Ternary alloy on the diamond lattice: how to share the energy among clusters

The infinite diamond lattice has sites (0,0,0), (1,1,1), repeated with periods (2,2,0), (2,0,2) and (0,2,2), with metric R² = x² + y² + z². Each site holds an atom X, Y or Z. An X or Y has the energy −μ, and a pair of them has V, labelled by its symmetry class and species. Z has no energy.

class | R² | example | pairs per site
1 | 3 | (0,0,0) to (1,1,1) | 2

Bound the ground-state energy per site, E₀, for (V₁_XX, V₁_YY, V₁_XY, μ_X, μ_Y) = (4, 3, 1, 7, 3), (3, 1, 1, 2, 4) and (6, 1, −2, 3, 4).

With θ and P the fractions of sites and of ordered pairs that hold those species, the energy per site is E = 2V₁_XX P₁_XX + 2V₁_YY P₁_YY + 4V₁_XY P₁_XY − μ_X θ_X − μ_Y θ_Y. If a cluster's energy ε averages to E over its symmetry images, then E₀ ≥ min ε. Equal shares divide each coefficient by the number of such terms in the cluster. Optimized shares, from a linear program, move weight between terms that are congruent under the lattice's symmetries. Consistent marginals also allow differences of congruent products that are not in H, which average to zero too. Every bound is checked exactly on all states. The clusters need not be nested, and a site's letter also stands for its value.

sites | cluster | terms in θ_X, θ_Y, P₁_XX, P₁_YY, P₁_XY | states up to symmetry
5 | a (0,0,0), b (2,2,0), c (1,1,1), d (2,0,2), e (0,2,2) | 5, 5, 4, 4, 8 | 45
6 | a (1,−1,−1), b (2,−2,0), c (0,0,0), d (3,−1,1), e (1,1,1), f (2,0,2) | 6, 6, 6, 6, 12 | 92

For (4, 3, 1, 7, 3), take species X where x ≡ 0 mod 2; otherwise species Z (2-site cell). Its moments (θ_X, θ_Y, P₁_XX, P₁_YY, P₁_XY) are (1/2, 0, 0, 0, 0), so E₀ ≤ −7/2. The table gives a lowest state of each cluster under equal shares, and its lower bounds. Gaps, in brackets, are relative to the ordering energy (a uniformly random configuration’s energy minus this one’s), −4/3 + 7/2 = 13/6. Consistent marginals gain nothing over optimized shares on these clusters. An entry “same” repeats the bound to its left.

sites | lowest state | equal | optimized
5 | XXZXX | −28/5 (97%) | −7/2
6 | ZXXZZX | −7/2 | same

So E₀ = −7/2. On 5 sites equal shares pick XXZXX, which, averaged over the cluster's symmetries, gives ⟨cˣ⟩ = 0 but ⟨aˣ⟩ = 1 (aˣ is 1 if a holds X, and otherwise 0), although these are congruent.

For (3, 1, 1, 2, 4), take species Y where x ≡ 1 mod 2; otherwise species Z (2-site cell). Its moments are (0, 1/2, 0, 0, 0), so E₀ ≤ −2. Gaps, in brackets, are relative to the ordering energy, −2/3 + 2 = 4/3. Consistent marginals gain nothing over optimized shares on these clusters.

sites | lowest state | equal | optimized
5 | YYZYY | −16/5 (90%) | −2
6 | ZYYZZY | −2 | same

So E₀ = −2. On 5 sites equal shares pick YYZYY, which gives ⟨cʸ⟩ = 0 but ⟨aʸ⟩ = 1.

For (6, 1, −2, 3, 4), take species Y where x ≡ 0 mod 2; otherwise species X (2-site cell). Its moments are (1/2, 1/2, 0, 0, 1/2), so E₀ ≤ −15/2. Gaps, in brackets, are relative to the ordering energy, −5/3 + 15/2 = 35/6. Consistent marginals gain nothing over optimized shares on these clusters.

sites | lowest state | equal | optimized
5 | YYXYY | −39/5 (5.1%) | −15/2
6 | XYYXXY | −15/2 | same

So E₀ = −15/2. On 5 sites equal shares pick YYXYY, which gives ⟨aˣcʸ⟩ = 0 but ⟨aʸcˣ⟩ = 1.

The linear programs took 0.05 s on 5 sites and 0.05 s on 6 sites.